Contact wells on a network of wires

(a) A network has the vertices A, B, C, D, E, wires of lengths AB = 2, AC = 1, CD = 2, BE = 1 and DE = 2, and one infinite lead at B, one infinite lead at C and one infinite lead at D. A continuous ψ on it has the energy ∫ψ′² − Σgᵢψ(i)², with g = (−1/2, 1/2, −2, 1, 1) at the vertices. Enclose the lowest energy E₀.
(b) As in (a), with g = (−1/2, 1, −2, 1, 1).
(c) As in (a), with g = (−1/2, 3, −2, 1, 1).

Bounds are rounded outwards (lower ones down, upper ones up). Gaps and percentages come from the rounded numbers as printed.

(a) At fixed values v on the wells, the least ∫(ψ′² + κ²ψ²) is κv·Mv. A stretch of length L adds coth κL to M's diagonal at both ends and −1/sinh κL between them, and a half-line adds 1. So E₀ ≥ −κ² exactly when κM − diag g ≥ 0, and as no off-diagonal entry is positive it is enough that κ(Mv)ᵢ ≥ gᵢvᵢ for one positive v. Rational e^κ makes M rational.

κ = ln(5/2) gives (coth, 1/sinh) = (29/21, 20/21) for L = 1 and (641/609, 200/609) for L = 2. With v = (1, 1, 1, 1, 1),
  (234/203) ln(5/2) ≥ −1/2, as (Mv)₁ = 494/203 − 200/609 − 20/21 = 234/203
  (437/203) ln(5/2) ≥ 1/2, as (Mv)₂ = −200/609 + 697/203 − 20/21 = 437/203
  (437/203) ln(5/2) ≥ −2, as (Mv)₃ = −20/21 + 697/203 − 200/609 = 437/203
  (71/29) ln(5/2) ≥ 1, as (Mv)₄ = −200/609 + 1891/609 − 200/609 = 71/29
  (234/203) ln(5/2) ≥ 1, as (Mv)₅ = −20/21 − 200/609 + 494/203 = 234/203
so E₀ ≥ −ln²(5/2) > −0.840.

κ = ln(7/4) gives (coth, 1/sinh) = (65/33, 56/33) for L = 1 and (2657/2145, 1568/2145) for L = 2. With v = (2, 6, 1, 5, 10),
  (716/2145) ln(7/4) ≥ −1, as (Mv)₁ = 4588/715 − 3136/715 − 56/33 = 716/2145
  (14626/2145) ln(7/4) ≥ 3, as (Mv)₂ = −3136/2145 + 18054/715 − 560/33 = 14626/2145
  −(2031/715) ln(7/4) ≥ −2, as (Mv)₃ = −112/33 + 3009/715 − 1568/429 = −2031/715
  (20047/2145) ln(7/4) ≥ 5, as (Mv)₄ = −1568/2145 + 7459/429 − 3136/429 = 20047/2145
  (7828/429) ln(7/4) ≥ 10, as (Mv)₅ = −112/11 − 1568/429 + 4588/143 = 7828/429
so E₀ ≥ −ln²(7/4) > −0.314.

κ = ln(5/3) gives (coth, 1/sinh) = (17/8, 15/8) for L = 1 and (353/272, 225/272) for L = 2. Then v = (1, 4, 1, 4, 7) has Mv = (−479/272, 1017/272, −207/272, 132/17, 3577/272), and κv·Mv = (−479/272 + 1017/68 − 207/272 + 528/17 + 25039/272) ln(5/3) < −1/2 + 8 − 2 + 16 + 49 = Σgv². So E₀ ≤ −ln²(5/3) < −0.260.

So −0.314 ≤ E₀ ≤ −0.260, a gap of 20% of |E₀|. Numerically (uncertified) E₀ ≈ −0.2753. On the same scale the lower bounds −0.840 and −0.314 miss it by 205% and 14%, and the upper by 5.6%.

(b) κ = ln(5/2) gives (coth, 1/sinh) = (29/21, 20/21) for L = 1 and (641/609, 200/609) for L = 2. With v = (1, 1, 1, 1, 1),
  (234/203) ln(5/2) ≥ −1/2, as (Mv)₁ = 494/203 − 200/609 − 20/21 = 234/203
  (437/203) ln(5/2) ≥ 1, as (Mv)₂ = −200/609 + 697/203 − 20/21 = 437/203
  (437/203) ln(5/2) ≥ −2, as (Mv)₃ = −20/21 + 697/203 − 200/609 = 437/203
  (71/29) ln(5/2) ≥ 1, as (Mv)₄ = −200/609 + 1891/609 − 200/609 = 71/29
  (234/203) ln(5/2) ≥ 1, as (Mv)₅ = −20/21 − 200/609 + 494/203 = 234/203
so E₀ ≥ −ln²(5/2) > −0.840.

κ = ln 2 gives (coth, 1/sinh) = (5/3, 4/3) for L = 1 and (17/15, 8/15) for L = 2. With v = (1, 3, 1, 2, 4),
  −(2/15) ln 2 ≥ −1/2, as (Mv)₁ = 14/5 − 8/5 − 4/3 = −2/15
  (83/15) ln 2 ≥ 3, as (Mv)₂ = −8/15 + 57/5 − 16/3 = 83/15
  (7/5) ln 2 ≥ −2, as (Mv)₃ = −4/3 + 19/5 − 16/15 = 7/5
  (58/15) ln 2 ≥ 2, as (Mv)₄ = −8/15 + 98/15 − 32/15 = 58/15
  (92/15) ln 2 ≥ 4, as (Mv)₅ = −4 − 16/15 + 56/5 = 92/15
so E₀ ≥ −ln²2 > −0.481.

κ = ln(9/5) gives (coth, 1/sinh) = (53/28, 45/28) for L = 1 and (3593/2968, 2025/2968) for L = 2. Then v = (1, 6, 1, 4, 9) has Mv = (−7709/2968, 4017/424, −691/2968, 10183/1484, 6597/424), and κv·Mv = (−7709/2968 + 12051/212 − 691/2968 + 10183/371 + 59373/424) ln(9/5) < −1/2 + 36 − 2 + 16 + 81 = Σgv². So E₀ ≤ −ln²(9/5) < −0.345.

So −0.481 ≤ E₀ ≤ −0.345, a gap of 39% of |E₀|. Numerically (uncertified) E₀ ≈ −0.3527. On the same scale the lower bounds −0.840 and −0.481 miss it by 138% and 36%, and the upper by 2.2%.

(c) κ = ln(7/2) gives (coth, 1/sinh) = (53/45, 28/45) for L = 1 and (2417/2385, 392/2385) for L = 2. With v = (1, 1, 1, 1, 1),
  (670/477) ln(7/2) ≥ −1/2, as (Mv)₁ = 1742/795 − 392/2385 − 28/45 = 670/477
  (1147/477) ln(7/2) ≥ 3, as (Mv)₂ = −392/2385 + 2537/795 − 28/45 = 1147/477
  (1147/477) ln(7/2) ≥ −2, as (Mv)₃ = −28/45 + 2537/795 − 392/2385 = 1147/477
  (143/53) ln(7/2) ≥ 1, as (Mv)₄ = −392/2385 + 7219/2385 − 392/2385 = 143/53
  (670/477) ln(7/2) ≥ 1, as (Mv)₅ = −28/45 − 392/2385 + 1742/795 = 670/477
so E₀ ≥ −ln²(7/2) > −1.570.

κ = ln 3 gives (coth, 1/sinh) = (5/4, 3/4) for L = 1 and (41/40, 9/40) for L = 2. With v = (1, 5, 1, 1, 3),
  (2/5) ln 3 ≥ −1/2, as (Mv)₁ = 91/40 − 9/8 − 3/4 = 2/5
  (139/10) ln 3 ≥ 15, as (Mv)₂ = −9/40 + 131/8 − 9/4 = 139/10
  (23/10) ln 3 ≥ −2, as (Mv)₃ = −3/4 + 131/40 − 9/40 = 23/10
  (43/20) ln 3 ≥ 1, as (Mv)₄ = −9/40 + 61/20 − 27/40 = 43/20
  (57/20) ln 3 ≥ 3, as (Mv)₅ = −15/4 − 9/40 + 273/40 = 57/20
so E₀ ≥ −ln²3 > −1.207.

κ = ln(11/4) gives (coth, 1/sinh) = (137/105, 88/105) for L = 1 and (14897/14385, 3872/14385) for L = 2. Then v = (0, 2, 0, 0, 1) has Mv = (−7744/14385, 84046/14385, 0, −3872/14385, 9554/14385), and κv·Mv = (168092/14385 + 9554/14385) ln(11/4) < 12 + 1 = Σgv². So E₀ ≤ −ln²(11/4) < −1.023.

So −1.207 ≤ E₀ ≤ −1.023, a gap of 16% of |E₀|. Numerically (uncertified) E₀ ≈ −1.1346. On the same scale the lower bounds −1.570 and −1.207 miss it by 38% and 6.4%, and the upper by 9.8%.